Ground-state positivity for the Ising model in a tilted field on a triangle

Each site has a spin ½ with Pauli matrices X, Y, Z, and a string is a product of these. Without a trial state, bound ⟨O⟩ from below in every ground state, for
  (a) H = Z₁Z₂ + Z₁Z₃ + Z₂Z₃ − 3X₁ − 3X₂ − 3X₃ − Z₁ − Z₂ − Z₃
    O = X₃
  (b) H = −Z₁Z₂ − Z₁Z₃ − Z₂Z₃ − 5X₁ − X₂ − 5X₃ − Z₁ − 2Z₂ − 2Z₃
    O = X₁
  (c) H = 4Z₁Z₂ + 4Z₁Z₃ + 4Z₂Z₃ − 5X₁ − 5X₂ − 5X₃ − Z₁ − Z₂ − Z₃
    O = X₁
  (d) H = −3Z₁Z₂ − 3Z₁Z₃ − 3Z₂Z₃ − 5X₁ − 5X₂ − 5X₃ − 2Z₁ − 2Z₂ − 2Z₃
    O = X₁

Lower bounds are rounded down. Percentages come from the rounded numbers as printed.

(a) No operator A can lower a ground state's energy E₀, so ⟨A†[H, A]⟩ = ⟨A†(H − E₀)A⟩ ≥ 0. Write Re for the Hermitian part. A commutator with H has mean 0 in any eigenstate. Take
  A₁ = 2Y₃ + 3iZ₃
    [H, A₁] = −4iZ₁X₃ − 4iZ₂X₃ − 12iZ₃ − 18Y₃ + 4iX₃
    Re(A₁†[H, A₁]) = −72 − 8Z₁Z₃ − 8Z₂Z₃ + 78X₃ + 8Z₃
  i[H, Y₃]/2 = Z₁X₃ + Z₂X₃ + 3Z₃ − X₃, whose mean is 0
Let W = Re(A₁†[H, A₁]) − 2(i[H, Y₃]/2), and compare it with O term by term:
operator | coefficient in W | in 80·O
X₃ | 78 − 2·(−1) = 80 | 80
Z₁Z₃ | −8 | 0
Z₂Z₃ | −8 | 0
Z₃ | 8 − 2·3 = 2 | 0
Z₁X₃ | −2 | 0
Z₂X₃ | −2 | 0
1 | −72 | 0
So 80·O = W + 72 + 8Z₁Z₃ + 8Z₂Z₃ − 2Z₃ + 2Z₁X₃ + 2Z₂X₃. As ⟨W⟩ ≥ 0 and no string's mean exceeds 1 in size, ⟨O⟩ ≥ (72 − 8 − 8 − 2 − 2 − 2)/80 = 5/8 = 0.625.

Numerically (uncertified) the mean is 0.964, of which the bound proves 65%.

(b) Squares have nonnegative means in any state. Take
  A₁ = 7Z₁ − 6iY₁
    [H, A₁] = 12X₁Z₂ + 12X₁Z₃ + 70iY₁ − 60Z₁ + 12X₁
    Re(A₁†[H, A₁]) = −840 + 72Z₁Z₂ + 72Z₁Z₃ + 850X₁ + 72Z₁
  A₂ = 5 − 6X₁ − iY₁Z₂ − iY₁Z₃ − iY₁
    A₂†A₂ = 64 − 60X₁ − 12Z₁Z₂ − 12Z₁Z₃ − 12Z₁ + 2Z₂Z₃ + 2Z₂ + 2Z₃
Let W = Re(A₁†[H, A₁]) + 6A₂†A₂:
operator | in W | in 490·O
X₁ | 850 + 6·(−60) = 490 | 490
Z₁Z₂ | 72 + 6·(−12) = 0 | 0
Z₁Z₃ | 72 + 6·(−12) = 0 | 0
Z₁ | 72 + 6·(−12) = 0 | 0
Z₂Z₃ | 6·2 = 12 | 0
Z₂ | 6·2 = 12 | 0
Z₃ | 6·2 = 12 | 0
1 | −840 + 6·64 = −456 | 0
So 490·O = W + 456 − 12Z₂Z₃ − 12Z₂ − 12Z₃. Thus ⟨O⟩ ≥ (456 − 12 − 12 − 12)/490 = 6/7 ≥ 0.8571.

Numerically the mean is 0.894, of which the bound proves 96%.

(c) Take
  A₁ = 2Z₁ − iY₁
    [H, A₁] = −8X₁Z₂ − 8X₁Z₃ + 20iY₁ − 10Z₁ + 2X₁
    Re(A₁†[H, A₁]) = −40 − 8Z₁Z₂ − 8Z₁Z₃ + 50X₁ + 2Z₁
  A₂ = 4X₁ − Z₁ − 2iY₁Z₂ − 2iY₁Z₃
    A₂†A₂ = 25 + 16Z₁Z₂ + 16Z₁Z₃ + 4X₁Z₂ + 4X₁Z₃ + 8Z₂Z₃
  i[H, Y₁]/2 = 4X₁Z₂ + 4X₁Z₃ + 5Z₁ − X₁, whose mean is 0
Let W = 19Re(A₁†[H, A₁]) + 8A₂†A₂ − 8(i[H, Y₁]/2):
operator | in W | in 958·O
X₁ | 19·50 − 8·(−1) = 958 | 958
Z₁Z₂ | 19·(−8) + 8·16 = −24 | 0
Z₁Z₃ | 19·(−8) + 8·16 = −24 | 0
Z₁ | 19·2 − 8·5 = −2 | 0
X₁Z₂ | 8·4 − 8·4 = 0 | 0
X₁Z₃ | 8·4 − 8·4 = 0 | 0
Z₂Z₃ | 8·8 = 64 | 0
1 | 19·(−40) + 8·25 = −560 | 0
So 958·O = W + 560 + 24Z₁Z₂ + 24Z₁Z₃ + 2Z₁ − 64Z₂Z₃. Thus ⟨O⟩ ≥ (560 − 24 − 24 − 2 − 64)/958 = 223/479 ≥ 0.4655.

Numerically the mean is 0.928, of which the bound proves 50%.

(d) Take
  A₁ = 2Z₁ − iY₁
    [H, A₁] = 6X₁Z₂ + 6X₁Z₃ + 20iY₁ − 10Z₁ + 4X₁
    Re(A₁†[H, A₁]) = −40 + 6Z₁Z₂ + 6Z₁Z₃ + 50X₁ + 4Z₁
  A₂ = 2 − 9Z₁ + 5iY₁ + 3Z₂ + 3Z₃
    A₂†A₂ = 128 − 90X₁ − 54Z₁Z₂ − 54Z₁Z₃ − 36Z₁ + 18Z₂Z₃ + 12Z₂ + 12Z₃
Let W = 9Re(A₁†[H, A₁]) + A₂†A₂:
operator | in W | in 360·O
X₁ | 9·50 − 90 = 360 | 360
Z₁Z₂ | 9·6 − 54 = 0 | 0
Z₁Z₃ | 9·6 − 54 = 0 | 0
Z₁ | 9·4 − 36 = 0 | 0
Z₂Z₃ | 18 | 0
Z₂ | 12 | 0
Z₃ | 12 | 0
1 | 9·(−40) + 128 = −232 | 0
So 360·O = W + 232 − 18Z₂Z₃ − 12Z₂ − 12Z₃. Thus ⟨O⟩ ≥ (232 − 18 − 12 − 12)/360 = 19/36 ≥ 0.5277.

Numerically the mean is 0.627, of which the bound proves 84%.